Projector identities for a valence-bond solid on a graph of five sites and five bonds

H is a sum over bonds i–j of polynomials in x = Sᵢ·Sⱼ (ħ = 1). Enclose its lowest eigenvalue E₀ for
  (a) spins 1/2, 2, 1/2, 1, 1, with 2x on 1–2, 2–3; x² + 3x on 2–4, 2–5; x² + 2x on 4–5
  (b) spins 1/2, 2, 1/2, 1, 1, with 2x on 1–2, 2–3; x² + 5x on 2–4, 2–5; x² + 3x on 4–5

(a) On a bond of total spin S, x = [S(S+1) − sᵢ(sᵢ+1) − sⱼ(sⱼ+1)]/2, which gives each term's whole spectrum:
bonds | S | x | term
1–2, 2–3 | 3/2, 5/2 | −3/2, 1 | −3, 2
2–4, 2–5 | 1, 2, 3 | −3, −1, 2 | 0, −2, 10
4–5 | 0, 1, 2 | −2, −1, 1 | 0, −1, 3
The least values give E₀ ≥ 2·(−3) + 2·(−2) − 1 = −11.

Following Affleck, Kennedy, Lieb and Tasaki, split each spin s into 2s spins ½, put m singlets on each bond, and symmetrize each site. A bond then has S ≤ sᵢ + sⱼ − m. Expanding this state in coherent states shows that its ⟨x⟩ is (sᵢ + 1)(sⱼ + 1) times the mean of Ωᵢ·Ωⱼ for unit vectors with the weight Π(1 − Ωᵢ·Ωⱼ)ᵐ. On a bond in no loop, that mean is −m/(m + 2). On a loop of L single bonds it is (u + uᴸ⁻¹)/(1 + 3uᴸ), with u = −1/3. In the valence-bond state,
  1–2, 2–3: m = 1 and S ≤ 3/2, so x = −3/2 and the term is −3
  2–4, 2–5: m = 1 and S ≤ 2, so (x + 3)(x + 1) = x² + 4x + 3 vanishes and the term is −3 − x, with ⟨x⟩ = 2·3·(−1/4) = −3/2
  4–5: m = 1 and S ≤ 1, so (x + 2)(x + 1) = x² + 3x + 2 vanishes and the term is −2 − x, with ⟨x⟩ = 2·2·(−1/4) = −1
This gives ⟨H⟩ = 2·(−3) + 2·(−3/2) − 1 = −10.

Hence −11 ≤ E₀ ≤ −10, a gap of 7.7% of the combined range of the leftover multiples of x (13). Numerically (uncertified) E₀ ≈ −10.0000, so the lower bound has all of the slack.

(b) The spectra are
bonds | S | x | term
1–2, 2–3 | 3/2, 5/2 | −3/2, 1 | −3, 2
2–4, 2–5 | 1, 2, 3 | −3, −1, 2 | −6, −4, 14
4–5 | 0, 1, 2 | −2, −1, 1 | −2, −2, 4
The least values give E₀ ≥ 2·(−3) + 2·(−6) − 2 = −20.

In the valence-bond state,
  1–2, 2–3: m = 1 and S ≤ 3/2, so x = −3/2 and the term is −3
  2–4, 2–5: m = 1 and S ≤ 2, so (x + 3)(x + 1) = x² + 4x + 3 vanishes and the term is −3 + x, with ⟨x⟩ = 2·3·(−1/4) = −3/2
  4–5: m = 1 and S ≤ 1, so (x + 2)(x + 1) = x² + 3x + 2 vanishes and the term is −2
This gives ⟨H⟩ = 2·(−3) + 2·(−9/2) − 2 = −17.

Hence −20 ≤ E₀ ≤ −17, a gap of 30% of the combined range of the leftover multiples of x (10). Numerically E₀ ≈ −17.0000, so the lower bound has all of the slack.